The one-dimensional soft-Coulomb model of H₄

Four electrons on a continuous line repel by w(r) = 1/√(r² + 1), in atomic units. Fixed nuclei of charges 1, 1, 1 and 1 at x = −4.5, −0.5, 1.5 and 4.5 attract each with v(x) = −1/√((x + 4.5)² + 1) − 1/√((x + 0.5)² + 1) − 1/√((x − 1.5)² + 1) − 1/√((x − 4.5)² + 1). E is the lowest singlet, and E′ the lowest triplet. Nuclear repulsion is not included.

Bounds, including those on v, orbital energies and Onsager's cost, are rounded outwards (lower ones down, upper ones up). Gaps and the percentage recovered come from the printed numbers.

Cutting the line at ±14 with Neumann conditions can only lower E, and v ≥ −0.308 outside. With one, two, three or four electrons out there, their repulsion dropped and the rest bounded as below, the energy is at least −3.752 − 0.308 = −4.060, −2.917 − 2 × 0.308 = −3.533, −1.733 − 3 × 0.308 = −2.657 or −4 × 0.308 = −1.232. So a lower bound for |x| < 14 holds on the whole line, up to −4.060.

At the nuclei, v(−4.5) = −1 − 1/√17 − 1/√37 − 1/√82 = −1.517, v(−0.5) = −1/√17 − 1 − 1/√5 − 1/√26 = −1.886, v(1.5) = −1/√37 − 1/√5 − 1 − 1/√10 = −1.928 and v(4.5) = −1/√82 − 1/√26 − 1/√10 − 1 = −1.623. Inside the cuts, orbitals 1 to 5 have energies of at least −1.733, −1.427, −1.257, −1.127, −0.842. Dropping w gives E ≥ −2 × 1.733 − 2 × 1.427 = −6.320.

Onsager: w is positive definite, so the four electrons with countercharges 0.8, 0.9, 0.9 and 0.8 at −4.5, −0.5, 1.5 and 4.5 have energy ≥ 0, self-terms included. In place of their repulsion, v becomes −0.2/√((x + 4.5)² + 1) − 0.1/√((x + 0.5)² + 1) − 0.1/√((x − 1.5)² + 1) − 0.2/√((x − 4.5)² + 1), at a cost of ½(4 + 0.8² + 0.9² + 0.9² + 0.8²)w(0) + 0.81w(2) + 0.72w(3) + 0.72w(4) + 0.72w(5) + 0.72w(6) + 0.64w(9) ≤ 4.545. The new levels inside the cuts give E ≥ −2 × 0.208 − 2 × 0.158 − 4.545 = −5.277, recovering 51% of w's effect (about 2.06).

A preliminary trial state gives E ≤ −4.24. Bazley's inequality w ≥ P[P(w + c)⁻¹P]⁻¹P − c holds for any projection P and shift c > 0. If P keeps the orbital products with energy under the cutoff −4.24 + 6c, all others stay at or above −4.24, and a finite matrix gives the bound. Projected singly, the pairs in the orbitals (1,1,2,2), even or odd under exchange, would trade means for harmonic means:
pair | number | ⟨w⟩ | 1/⟨1/(w + 0.05)⟩ − 0.05
(1,1) even | 1 | 0.651 | 0.556
(1,2) odd | 3 | 0.457 − 0.106 ≈ 0.351 | 0.305
(1,2) even | 1 | 0.457 + 0.106 ≈ 0.563 | 0.449
(2,2) even | 1 | 0.466 | 0.327
First order is about −6.320 + 0.651 + 3 × 0.351 + 0.563 + 0.466 ≈ −3.587. The cutoff −3.94 keeps 329 singlets and gives −4.263. The best trial state's main configurations in the first eight orbitals have these uncertified weights.
orbitals | energy | in that matrix's lowest state | in the best trial state
(1,1,2,4) | −2 × 1.733 − 1.427 − 1.127 = −6.020 | 0.2819 | 0.2788
(1,1,2,3) | −2 × 1.733 − 1.427 − 1.257 = −6.150 | 0.1830 | 0.1813
(1,1,3,3) | −2 × 1.733 − 2 × 1.257 = −5.980 | 0.1631 | 0.1591
(1,1,2,2) | −2 × 1.733 − 2 × 1.427 = −6.320 | 0.1026 | 0.1019
(1,1,4,4) | −2 × 1.733 − 2 × 1.127 = −5.720 | 0.0772 | 0.0764
(1,1,3,5) | −2 × 1.733 − 1.257 − 0.842 = −5.565 | 0.0559 | 0.0559
(1,2,2,3) | −1.733 − 2 × 1.427 − 1.257 = −5.844 | 0.0189 | 0.0209
all others | – | 0.1174 | 0.1257

Rayleigh–Ritz with walls at ±14 gives upper bounds, and gaps are relative to w's effect, 2.06.
c | cutoff | Neumann states | lower | upper | gap | time
0.05 | −3.94 | 329 | −4.2625 | −4.2547 | 0.38% | 0.12 s
0.2 | −3.04 | 1116 | −4.2587 | −4.2562 | 0.12% | 0.66 s
So −4.2587 ≤ E ≤ −4.2562. The trial state has ⟨Σw⟩ ≈ 1.67 and largest natural occupations 1.922, 1.249, 0.748, 0.069, with 1.00, 1.01, 0.98 and 1.01 electrons nearest to x = −4.5, −0.5, 1.5 and 4.5.

The same method encloses the other state.
state | bound without w (inside the cuts) | main orbitals and weight | lower | upper | minus E
lowest triplet | −6.150 | (1,1,2,3), 44% | −4.2528 | −4.2502 | [0.0034, 0.0085]

Moving the four nuclei gives:
spacings | nuclear repulsion | that plus E | E′ − E (≥ 0 by Lieb–Mattis)
3, 1, 2 | 2.1937 | [−2.7529, −2.7471] | [0.0410, 0.0532]
3.5, 1.5, 2.5 | 1.7716 | [−2.7925, −2.7880] | [0.0105, 0.0222]
4, 2, 3 | 1.47692 | [−2.7818, −2.7792] | [0.0034, 0.0085]
4.5, 2.5, 3.5 | 1.2637 | [−2.7535, −2.7503] | [0, 0.0063]
5.5, 3.5, 4.5 | 0.9789 | [−2.7013, −2.6995] | [0, 0.0021]
So along this path the total has a local minimum between (3, 1, 2) and (4, 2, 3).